Bose–Hubbard model on the diamond lattice at filling 1/3

Each site of the infinite diamond lattice holds any number of bosons, n = b†b. A site has 4 neighbours.
H = −Σ_⟨ij⟩ K_ij + Σ u_i, with K_ij = b_i†b_j + h.c. and u = 3n(n − 1).
Bound e, the lowest energy per site at mean density ⟨n⟩ = 1/3.

Bounds and percentage ranges are rounded outwards (lower ends down, upper ends up). Gaps and other percentages come from the printed numbers.

Anderson's bound writes H as a sum of overlapping cluster Hamiltonians h, each at least its lowest level. A chemical potential handles the density: replacing u by v = u + 4n shifts e by 4/3. Each h conserves N = Σ n, so small N can be diagonalized (levels at or near the minimum are rounded down, to certified floors). For the tail of large N, h is bounded by a sum of one-site floors, since ±K_ij ≤ n_i + n_j.
A bond has h = −K₁₂ + ¼(v₁ + v₂). On |1, 1⟩, |2, 0⟩ (symmetrized) it is [2, −2; −2, 7/2]. For N = 0…2 the lowest levels are 0, −0.0001, 0.614. For whole n the floor is 0.75n² − 0.75n ≥ 0 on each end, so h ≥ 0 for all N. So e ≥ −4/3 + 2 × (−0.0001) ≥ −1.334.

For the star of bonds around a site, let h be 0.54u + 1.61n at the centre, plus the mean of 0.46u + 1.58n − 2K over its 4 neighbours. For N = 0…6 the lowest levels are 0, −0.1676, −0.1673, −0.028, 0.25, 0.685, 1.289. For whole n the floor is 1.62n² − 2.01n ≥ 0.6n − 0.99 on the centre and 0.345n² − 0.45n ≥ 0.6n − 0.72 on each of 4 tips, so h ≥ 0.6N − 3.87, which is at least 0.33 from N = 7 on. The stars add up to H with u replaced by u + 3.19n, so e ≥ −319/300 − 0.1676 ≥ −1.231.

Trial states bound e from above. The best Gutzwiller product of one-site states that was found has probabilities P(0), P(1), … ≈ 0.687, 0.294, 0.019, <0.001, … with |⟨b⟩| = 0.56. From its unrounded amplitudes, on-site energy 0.1214 and hopping −1.2541 give e ≤ −1.132. Products of clusters of 2 sites, holding 1/4 of the bonds, give −1.136. Those of 4 sites, holding 3/8 of the bonds, give −1.138.

In the table, a cluster's bonds first have equal weights within a class, each with its share of its ends. Then each u, n and bond gets its own weight. The chemical potential is optimized for every entry. Sectors up to the listed N are certified one by one, on symmetric states, which hold the lowest level by Perron–Frobenius. A double star is a bond and every bond that touches it. Gaps from the reweighted bounds to −1.138 are relative to T = 1.25, the size of the hopping energy in the cluster product.
clusters | sites | N ≤ | states in the largest sector | e ≥ (equal) | e ≥ (reweighted) | gap | seconds
bonds | 2 | 24 | 13 | −1.334 | −1.334 | 16% | 0.1
stars | 5 | 6 | 27 | −1.231 | −1.231 | 7.4% | 0.1
hexagons | 6 | 7 | 76 | −1.242 | −1.242 | 8.3% | 0.05
double stars | 8 | 11 | 1425 | −1.210 | −1.203 | 5.2% | 0.7

Once averaged over the lattice's symmetries, a state has the same ⟨n⟩, ⟨u⟩ and ⟨K⟩ throughout each class, and reweighting exploits that. The optimum of the equally weighted double stars has these uncertified averages:
part | averages | its best share of the class's u or K
α: 2 sites of degree 4 | ⟨n⟩ = 0.34, ⟨u⟩ = 0.076 | 0.67
β: 6 sites of degree 1 | ⟨n⟩ = 0.33, ⟨u⟩ = 0.063 | 0.33
1 bond α–α | ⟨K⟩ = 0.60 | 0.29
6 bonds α–β | ⟨K⟩ = 0.65 | 0.71
After reweighting, ⟨u⟩ = 0.077 on sites and ⟨K⟩ = 0.64 on bonds. Leaving the weights of n, of u or of the bonds unoptimized gives −1.207, −1.205 or −1.209. With all weights free, also making equivalent sites agree on every P(n) up to n = 4 adds nothing visible. At the reweighted optimum (−1.203) the 8-site cluster has N = 2 and 3 with weights 0.33 and 0.67, and P(n) ≈ 0.679, 0.308, 0.013, <0.001, … on a site of degree 4, against 0.686, 0.296, 0.018, <0.001, … in the cluster product. Thus −1.203 ≤ e ≤ −1.138, and the Gutzwiller bound is too high by 0.48% to 5.7% of T.

With the hopping scaled by s, using reweighted double stars:
s | e ≥ | Gutzwiller e ≤ | its largest |⟨b⟩|
1/4 | −0.277 | −0.244 | 0.51
1/2 | −0.575 | −0.524 | 0.54
3/4 | −0.886 | −0.822 | 0.55
5/4 | −1.525 | −1.448 | 0.56
3/2 | −1.849 | −1.769 | 0.57
2 | −2.503 | −2.417 | 0.57
As e is concave in s, the true hopping energy at s = 1 is at least (−2.503 + 1.138)/1 = −1.365 and at most (−1.138 + 0.277)/0.75 = −1.148.